Density-matrix bounds for propadienone (H₂CCCO) as C1–C2–C3 bends, (6e, 6o)

The model geometry is planar Cs, with these bond lengths in Å: C1–C2 1.31; C2–C3 1.27; C3–O 1.17; C1–H1 1.08; C1–H2 1.08. Angles: C3–C2–C1 160°, O–C3–C2 169°, H1–C1–C2 121°, H2–C1–C2 123°. Dihedrals: O–C3–C2–C1 180°, C3–C2–C1–H1 180°. From there the angle C1–C2–C3 is set to θ = 90°, 105°, 120°, 135°, 150°, 165° and 180°, the two arms turning rigidly in the molecular plane. At each point H is the Coulomb Hamiltonian of 6 electrons in the 6 natural orbitals of a ¹A′ CASSCF/cc-pVDZ solution, with 11 inner orbitals (11 a′) kept full. This finite model is defined by its integrals in double precision, and its lower bounds say nothing about the continuum.

Orbitals at 165° (Cs labels; main atomic weights):
1 (a″): π(C2–C3, C3–O); O 2p 45%, C3 2p 38%
2 (a′): mixed; C2 2p 57%, C3 2p 27%
3 (a″): π(C1–C2); C1 2p 40%, C2 2p 36%
4 (a″): π*(C1–C2, C3–O); C1 2p 45%, C3 2p 20%, O 2p 18%
5 (a′): in-plane π*(C2–C3, C3–O); C3 2p 49%, C2 2p 34%
6 (a″): π*(C–C, C–O); C3 2p 40%, C2 2p 32%

E(θ) is H's lowest singlet eigenvalue, in millihartree (mEh) from −189.547 hartree. The correlation energy will mean its depth below the restricted Hartree–Fock solution of H that is reached from Φ, the closed-shell determinant of these orbitals with most weight in that state. How do the lower bounds hold up along this path, and do MP2 or coupled cluster fall below them?

Energy bounds are rounded outwards (lower ones down, upper ones up), and MP2, CCSD and CCSD(T) energies towards E. The bounds' gaps, and the percentages that follow, come from the printed numbers.

⟨H⟩ is linear in the one- and two-electron density matrices (the moments), so its minimum under conditions that every state obeys is a lower bound, here certified in interval arithmetic. The minimizing moments are called the optimum. With annihilators a, occupations n = a†a and their total N, ⟨B†B⟩ ≥ 0 for any linear combination B of monomials aa (D), a†a† (Q) or a†a (G). For aaa (T1) or a†aa (T2), the three-electron terms cancel in ⟨B†B + BB†⟩ ≥ 0. The moments are spin-invariant, and obey the sum rules ⟨X(N − 6)⟩ = ⟨XS_z⟩ = 0 for X = 1 or a†a.

Full CI gives the trial state Ψ (¹A′), which is numerically exact, so the gaps below are the lower bounds' own slack.
θ | natural occupations | weight of Φ | correlation energy | E ≤
90° | 1.97 1.96 1.92 0.08 0.04 0.04 | 0.93 | 72.9 | −18.887
105° | 1.96 1.94 1.91 0.09 0.06 0.04 | 0.91 | 82.8 | −54.576
120° | 1.96 1.93 1.90 0.10 0.07 0.04 | 0.90 | 88.9 | −77.189
135° | 1.95 1.93 1.89 0.11 0.07 0.04 | 0.89 | 91.1 | −88.443
150° | 1.95 1.94 1.89 0.12 0.06 0.04 | 0.89 | 90.8 | −91.982
165° | 1.95 1.94 1.89 0.12 0.06 0.04 | 0.89 | 89.3 | −91.070
180° | 1.95 1.95 1.88 0.12 0.05 0.04 | 0.89 | 89.3 | −89.027

Lower bounds, with each gap as a share of the correlation energy:
θ | DQ | DQG | DQG+T1 | DQG+T1+T2
90° | −171.7 (210%) | −29.46 (15%) | −20.850 (2.7%) | −19.047 (0.22%)
105° | −325 (327%) | −66.66 (15%) | −57.09 (3.0%) | −54.805 (0.28%)
120° | −443 (411%) | −88.65 (13%) | −79.86 (3.0%) | −77.484 (0.33%)
135° | −506 (458%) | −98.89 (11%) | −91.10 (2.9%) | −88.778 (0.37%)
150° | −540 (493%) | −101.59 (11%) | −94.56 (2.8%) | −92.331 (0.38%)
165° | −565 (531%) | −100.18 (10%) | −93.63 (2.9%) | −91.424 (0.40%)
180° | −549 (515%) | −98.12 (10%) | −91.48 (2.7%) | −89.355 (0.37%)
mean seconds | 0.02 | 0.04 | 0.08 | 0.4

Next is the DQG optimum, uncertified. An eigenvalue is the least value of a condition's mean square over B with coefficients of norm 1 (– if above −10⁻⁵).
θ | DQG gap | largest difference from Ψ's occupations | T1 eigenvalue | T2 eigenvalue | gap closed by T1
90° | 10.573 | 0.012 | −0.014 | −0.021 | 81%
105° | 12.084 | 0.014 | −0.018 | −0.028 | 79%
120° | 11.461 | 0.012 | −0.017 | −0.028 | 77%
135° | 10.447 | 0.011 | −0.015 | −0.025 | 75%
150° | 9.608 | 0.010 | −0.014 | −0.023 | 73%
165° | 9.11 | 0.011 | −0.014 | −0.023 | 72%
180° | 9.093 | 0.010 | −0.012 | −0.022 | 73%

At 90°, Ψ has the leading weights |222000⟩ 0.927, |220200⟩ 0.026, |202002⟩ 0.013 (digits are occupations of that point's natural orbitals, in order). The DQG optimum violates T2, for example on orbitals 3 [π(C1–C2)], 4 [π*(C1–C2, C3–O)] and 5 [π*(C2–C3, C3–O)]. Take B₁ = a†₃↓a₅↑a₄↑ and B₂ = a†₄↓a₅↑a₃↑ (braces are anticommutators).
rounded mean of | Ψ | DQG
{B₁†, B₁} = (1−n₃↓)n₄↑n₅↑ + n₃↓(1−n₄↑)(1−n₅↑) = n₃↓ − n₃↓n₄↑ − n₃↓n₅↑ + n₄↑n₅↑ | 0.9412 | 0.9597
{B₂†, B₂} = n₃↑(1−n₄↓)n₅↑ + (1−n₃↑)n₄↓(1−n₅↑) | 0.0319 | 0.0267
{B₁†, B₂} = −[n₅↑ + (1−n₅↑)]a†₄↑a†₄↓a₃↓a₃↑ = −a†₄↑a†₄↓a₃↓a₃↑ | 0.1586 | 0.1699
In the last column the cross term's size exceeds the Cauchy–Schwarz limit √(0.9597×0.0267) = 0.1601. For B = B₁ − 5B₂, ⟨B†B + BB†⟩ = 0.9597 + 25×0.0267 − 10×0.1699 = −0.0718, against 0.1527 in Ψ. Alone, this 2×2 block, the better of two tried, gives E ≥ −29.33, closing 1.2% of the gap.

At 105°, where the DQG gap is largest in mEh, Ψ has the leading weights |222000⟩ 0.909, |220200⟩ 0.031, |202020⟩ 0.022. The DQG optimum violates T2, for example on orbitals 2 [mixed], 3 [π(C1–C2)], 4 [π*(C1–C2, C3–O)], 5 [in-plane π*(C2–C3, C3–O)] and 6 [π*(C2–C3, C3–O)]. Take B₁ = a†₂↓a₆↑a₄↓ and B₂ = a†₅↓a₄↓a₃↑.
rounded mean of | Ψ | DQG
{B₁†, B₁} = (1−n₂↓)n₄↓n₆↑ + n₂↓(1−n₄↓)(1−n₆↑) = n₂↓ − n₂↓n₄↓ − n₂↓n₆↑ + n₄↓n₆↑ | 0.920 | 0.943
{B₂†, B₂} = n₃↑n₄↓(1−n₅↓) + (1−n₃↑)(1−n₄↓)n₅↓ | 0.011 | 0.000
{B₁†, B₂} = [n₄↓ + (1−n₄↓)]a†₅↓a†₆↑a₃↑a₂↓ = a†₅↓a†₆↑a₃↑a₂↓ | −0.043 | −0.073
In the last column B₂ has a mean square of about zero, which by Cauchy–Schwarz leaves no room for such a cross term. For B = B₁ + 8B₂, ⟨B†B + BB†⟩ = 0.943 + 64×0.000 − 16×0.073 = −0.225, against 0.936 in Ψ. Alone, this 2×2 block gives E ≥ −66.53, closing 1.1% of the gap.

That optimum also violates T1, for example on orbitals 1 [π(C3–O)], 2 [mixed] and 5 [in-plane π*(C2–C3, C3–O)]. Take B₁ = a₂↓a₂↑a₁↑ and B₂ = a₅↓a₅↑a₁↑.
rounded mean of | Ψ | DQG
{B₁†, B₁} = n₁↑n₂↑n₂↓ + (1−n₁↑)(1−n₂↑)(1−n₂↓) = 1 − n₁↑ − n₂↑ − n₂↓ + n₁↑n₂↑ + n₁↑n₂↓ + n₂↑n₂↓ | 0.949 | 0.966
{B₂†, B₂} = n₁↑n₅↑n₅↓ + (1−n₁↑)(1−n₅↑)(1−n₅↓) | 0.041 | 0.019
{B₁†, B₂} = [n₁↑ + (1−n₁↑)]a†₂↑a†₂↓a₅↓a₅↑ = a†₂↑a†₂↓a₅↓a₅↑ | −0.150 | −0.153
In the last column the cross term's size exceeds the Cauchy–Schwarz limit √(0.966×0.019) = 0.135. For B = B₁ + 5B₂, ⟨B†B + BB†⟩ = 0.966 + 25×0.019 − 10×0.153 = −0.089, against 0.474 in Ψ. Alone, this 2×2 block gives E ≥ −66.60, closing 0.5% of the gap.

At 165°, Ψ has the leading weights |222000⟩ 0.893, |220200⟩ 0.040, |202020⟩ 0.022. The DQG optimum violates T1, for example on orbitals 1 [π(C2–C3, C3–O)], 2 [mixed] and 5 [in-plane π*(C2–C3, C3–O)]. For B = a₅↑a₂↑a₁↓, {B†, B} = n₁↓n₂↑n₅↑ + (1−n₁↓)(1−n₂↑)(1−n₅↑) = 1 − n₁↓ − n₂↑ − n₅↑ + n₁↓n₂↑ + n₁↓n₅↑ + n₂↑n₅↑ has the rounded mean 0.000 in Ψ, but −0.003 in that optimum. Alone, this inequality gives E ≥ −100.00, closing 2.0% of the gap.

That optimum also violates T2, for example on orbitals 2 [mixed], 5 [in-plane π*(C2–C3, C3–O)] and 6 [π*(C–C, C–O)]. For B = a†₆↑a₅↑a₂↑, {B†, B} = n₂↑n₅↑(1−n₆↑) + (1−n₂↑)(1−n₅↑)n₆↑ = n₆↑ + n₂↑n₅↑ − n₂↑n₆↑ − n₅↑n₆↑ has the mean 0.001 in Ψ, but −0.003 in that optimum. Alone, this inequality gives E ≥ −100.02, closing 1.8% of the gap.

MP2, CCSD (iterated from the CISD amplitudes) and CCSD(T) are floating-point values for the same H, on the restricted Hartree–Fock solution that Φ relaxes to.
θ | HOMO–LUMO gap (hartree) | MP2 | CCSD | CCSD(T)
90° | 0.58 | 5.2 | −17.52 | −18.47
105° | 0.53 | −25.6 | −52.59 | −54.04
120° | 0.50 | −44.8 | −75.20 | −76.68
135° | 0.49 | −54.3 | −86.56 | −88.01
150° | 0.48 | −57.3 | −90.25 | −91.60
165° | 0.48 | −56.6 | −89.35 | −90.70
180° | 0.51 | −53.5 | −87.51 | −88.72
All the values shown lie above the upper bounds, and so above E.

One point's lower bound and another's upper bound enclose E(180°) − E(150°), which the trial energies put at 2.955.
conditions | at least | at most | width over that
DQG | −98.12 − (−91.982) = −6.138 | −89.027 − (−101.59) = 12.563 | 633%
DQG+T1 | −91.48 − (−91.982) = 0.502 | −89.027 − (−94.56) = 5.533 | 170%
DQG+T1+T2 | −89.355 − (−91.982) = 2.627 | −89.027 − (−92.331) = 3.304 | 23%
DQG+T1+T2 proves that 150° is the lowest of these points in this orbital space, whereas DQG+T1 cannot rule out 165°.